Closed-walk bounds for the Γ-matrix Kitaev model on a bond-depleted simple cubic lattice, K = (3, 3, 2)

Spins 3/2, each with five anticommuting Hermitian matrices Γ that square to 1, sit on an infinite simple cubic lattice with 1/5 of its bonds removed. Its 3D cell has five sites (A1 to A4, B), and A1(1,0,0) is A1 shifted by (1,0,0) cells. Each cell's twelve bonds form three symmetry classes:
class 1, K₁ = 3: A1–A1(1,0,0), A2–A2(1,0,0), A3–A3(1,0,0), A4–A4(1,0,0) (making chains)
class 2, K₂ = 3: A1–B(0,−1,0), A2–B(0,−1,1), A3–B, A4–B(0,0,1) (making four-arm stars)
class 3, K₃ = 2: A1–A2, A1–A3, A2–A4, A3–A4 (making squares)
A site uses a different Γ for each of its bonds in H = Σ K ΓᵢΓⱼ. Bound the ground-state energy per site, e, without assuming a flux sector.

Bounds are rounded outwards (lower ones down, upper ones up), and any percentage after “over” down. Gaps come from the printed bounds.

Kitaev's mapping turns H into free Majorana fermions with conserved bond signs uᵢⱼ = −uⱼᵢ = ±1. For the best signs, e = −⟨|ε|⟩/2, averaged over the eigenvalues ε of Mᵢⱼ = iKuᵢⱼ. Row sums show |ε| ≤ 13. The moments μₙ = ⟨εⁿ⟩ count closed walks, and odd loops cancel against their reverses. Let w₁, w₂ be the mean product of iu around these loops, from −1 (π flux) to 1:
w₁: A1–A2–A2(1,0,0)–A1(1,0,0), four squares a cell
w₂: A1–A2–A4–A3, one square a cell
With ΣK² = 35 at A1 and 36 at B,
  μ₂ = 176/5
  μ₄ = 10968/5 + (1152/5)w₁ + (128/5)w₂
  μ₆ = 162808 + (196992/5)w₁ + (23808/5)w₂ + (103464/5)v
where −1 ≤ v ≤ 1 averages the 28 further loops a cell that 6 steps can trace.

Cauchy–Schwarz gives e ≥ −√μ₂/2 ≥ −2.9665. An even polynomial that touches t = |ε| from above at 5 and 9 uses more:
  488025 + 35671t² − 257t⁴ + t⁶ − 246960t = (t − 5)²(t − 9)²(241 + 28t + t²) ≥ 0.
Averaging gives 246960⟨|ε|⟩ ≤ 1342697 − (99072/5)w₁ − (9088/5)w₂ + (103464/5)v, which is at most 6925109/5, at w₁ = −1, w₂ = −1 and v = 1. So e ≥ −6925109/2469600 > −2.8042.

For a trial sector, take u = 1 along each bond as listed, but −1 on A2–A2(1,0,0), A3–A3(1,0,0), A1–A2, A1(0,0,1)–A1(1,0,1), A4(0,0,1)–A4(1,0,1) and A3(0,0,1)–A4(0,0,1), repeated by (1,0,0), (0,1,1) and (0,1,−1). Then w₁ = −1 and w₂ = −1, and this sector has μ₄ = 9688/5 and μ₆ = 136576. Hölder's inequality gives e ≤ −√(μ₂³/μ₄)/2 ≤ −2.3722, and polynomials under |ε| of degree 8 and 32 give −2.6459 and −2.7560. An uncertified band sum is −2.7575.

Any even polynomial above |ε| on [0, 13] bounds e from below once every loop is given its worst flux. A linear program picks one of each degree, and Sturm's theorem checks it. The last two columns describe the uncertified optimum, and like the gap they use the loop relations.
degree | loop types | e ≥ | with loop relations | relative gap to −2.7560 | touches at t | w₁, w₂
2 | 0 | −2.9665 | −2.9665 | 7.6% | 5.9 | –
4 | 2 | −2.8790 | −2.8790 | 4.5% | 5.5, 13.0 | −1, −1
6 | 9 | −2.8011 | −2.7938 | 1.4% | 4.4, 8.9 | −1, −1
8 | 35 | −2.8011 | −2.7844 | 1.0% | 4.2, 8.5, 13.0 | −1, −1
10 | 183 | −2.8011 | −2.7655 | 0.34% | 3.4, 6.6, 9.7 | −1, −1
The 5548 loop relations at degree 10 are among the linear inequalities that follow when two loops' signs fix that of a third.

The best lower bound is the table's entry for degree 10 with loop relations, from a separate polynomial that isn't printed. So −2.7655 ≤ e ≤ −2.7560. At degree 10 with the loop relations, w₁ ≥ −0.79 would force e ≥ −2.7556, so over 89% of those squares have π flux; and w₂ ≥ −0.04 would force e ≥ −2.7559, so over 52% of those squares have π flux.